Free energy of a spin-1/2 Heisenberg cluster on the Frucht graph

Quantum spins a, b, c, d, e, f, g, h, i, j, k, l of size 1/2 have H = ΣJ S·S′ = a·b + a·h + b·c + c·d + d·e + e·f + e·j + f·g + f·k + i·j + i·l + k·l − 2 (a·g + b·h + c·i + d·j + g·k + h·l). With ħ and Boltzmann's constant 1, bound F = −T ln Z at T = 1.

Bounds are rounded outwards (lower ones down, upper ones up), and the gaps between them come from the printed numbers.

There are 2¹² = 4096 states. With X = S(S + 1) = 3/4, the means mₙ of Hⁿ over them are m₁ = 0, m₂ = ΣJ²XX′/3 = (12×(3/4)² + 6×4×(3/4)²)/3 = 27/4 and, with three triangles, abh, dej and fgk, m₃ = (2/3)ΣΠ(JX) − ΣJ³XX′/6 = (2/3)(−3×27/32) − (−81/4)/6 = 27/16. Exact integer traces give the next ones as 3951/32, 5595/64, 877401/256, 1110165/256.

Adding angular momenta, b·(a + c) ≥ −1, −2 g·(a + k) ≥ −1, a·h ≥ −3/4, −2 h·(b + l) ≥ −1, d·(c + e) ≥ −1, −2 c·i ≥ −1/2, −2 d·j ≥ −1/2, f·(e + g + k) ≥ −5/4, j·(e + i) ≥ −1 and l·(i + k) ≥ −1, so H ≥ −9. Likewise b·(a + c) ≤ 1/2, −2 g·(a + k) ≤ 2, a·h ≤ 1/4, −2 h·(b + l) ≤ 2, d·(c + e) ≤ 1/2, −2 c·i ≤ 3/2, −2 d·j ≤ 3/2, f·(e + g + k) ≤ 3/4, j·(e + i) ≤ 1/2 and l·(i + k) ≤ 1/2, so H ≤ 10.

Z/4096 is the mean over the spectrum of φ(x) = exp(−x), whose derivatives alternate in sign. A Gauss, Radau or Lobatto rule replaces the spectrum by a few weighted nodes with the same first K moments. It fixes none, one or both of those two ends as nodes, and the others are the roots of an orthogonal polynomial. By Hermite's remainder it overestimates Z if it has a node at −9, and otherwise underestimates it.
K = 2: Radau gives (1/13) φ(−9) + (12/13) φ(3/4) ≈ 623.3 + 0.4, so F ≥ −14.754.
   Radau gives (400/427) φ(−27/40) + (27/427) φ(10) ≈ 1.840 + 3×10⁻⁶, so F ≤ −8.927.
K = 3: Lobatto gives (121/2831) φ(−9) + 0.9244 φ(9/148) + 0.03285 φ(10) ≈ 346.3 + 0.9 + 1×10⁻⁶, so F ≥ −14.168.
   Gauss, from the roots of 4x² − x − 27, gives 0.5240 φ((1 − √433)/8) + 0.4760 φ((1 + √433)/8) ≈ 6.233 + 0.031, so F ≤ −10.152.
K = 4: Radau, from the roots of 1632x² − 2612x − 9363, gives 0.011296 φ(−9) + 0.6309 φ(−1.725) + 0.3578 φ(3.326) ≈ 91.53 + 3.54 + 0.01, so F ≥ −12.873.
   Radau, from the roots of 17424x² + 17684x − 102735, gives 0.4110 φ(−2.988) + 0.5808 φ(1.973) + 0.008190 φ(10) ≈ 8.157 + 0.081 + 4×10⁻⁷, so F ≤ −10.426.
K = 5: Lobatto, from the roots of 766302x² − 250037x − 4455753, gives 0.0066487 φ(−9) + 0.52485 φ(−2.254) + 0.46393 φ(2.580) + 0.0045750 φ(10) ≈ 53.87 + 5.00 + 0.04 + 2×10⁻⁷, so F ≥ −12.394.
   Gauss, from the roots of x³ − 0.58288x² − 18.146x + 2.2469, gives 0.2052 φ(−4.043) + 0.6277 φ(0.1234) + 0.1671 φ(4.502) ≈ 11.70 + 0.55 + 0.002, so F ≤ −10.823.
K = 6: Radau, from the roots of x³ − 2.4256x² − 15.197x + 12.819, gives 0.0024055 φ(−9) + 0.3031 φ(−3.318) + 0.5782 φ(0.7779) + 0.1163 φ(4.966) ≈ 19.49 + 8.37 + 0.27 + 0.0008, so F ≥ −11.655.
   Radau, from the roots of x³ + 1.168x² − 16.37x − 8.075, gives 0.14870 φ(−4.443) + 0.60086 φ(−0.4835) + 0.24886 φ(3.759) + 0.0015817 φ(10) ≈ 12.64 + 0.97 + 0.01 + 7×10⁻⁸, so F ≤ −10.929.

Twenty traces took 28 s. Gaps are relative to −T ln 4096 − F, which is 2.80 at the last row's midpoint, and some odd K are skipped.
K | F ≥ | F ≤ | gap
6 | −11.655 | −10.929 | 26%
7 | −11.426 | −11.046 | 14%
8 | −11.209 | −11.077 | 4.7%
9 | −11.161 | −11.103 | 2.1%
10 | −11.128 | −11.110 | 0.64%
12 | −11.1170 | −11.1153 | 0.061%
14 | −11.11603 | −11.11591 | 0.0043%
16 | −11.1159577 | −11.1159519 | 0.00021%
17 | −11.1159555 | −11.1159540 | 5.4×10⁻⁵%
For the lower bound at K = 6, the bond-by-bond floor −12 gives −12.637, and the floor −7.77 from a certified diagonalization gives −11.408.

The susceptibility has χT = tr M²e^(−H/T)/Z, with M = ΣSᶻ. The same rules bound that trace, on the spectrum weighted by M², and it is divided by the opposite bound on Z. The mean of M² over all states is ΣX/3 = 3, that of M²H is (2/9)ΣJXX′ = 0, and higher powers of H give 135/8, 171/32, 16777/64, 15195/64. With K = 12:
T | F ≥ | F ≤ | χT ≥ | χT ≤
4 | −34.090 | −34.089 | 2.898 | 2.899
2 | −18.201 | −18.200 | 2.633 | 2.634
1 | −11.117 | −11.115 | 1.937 | 1.944
1/2 | −8.72 | −8.51 | 0.65 | 1.53
1/4 | −8.72 | −7.61 | 0.003 | no useful bound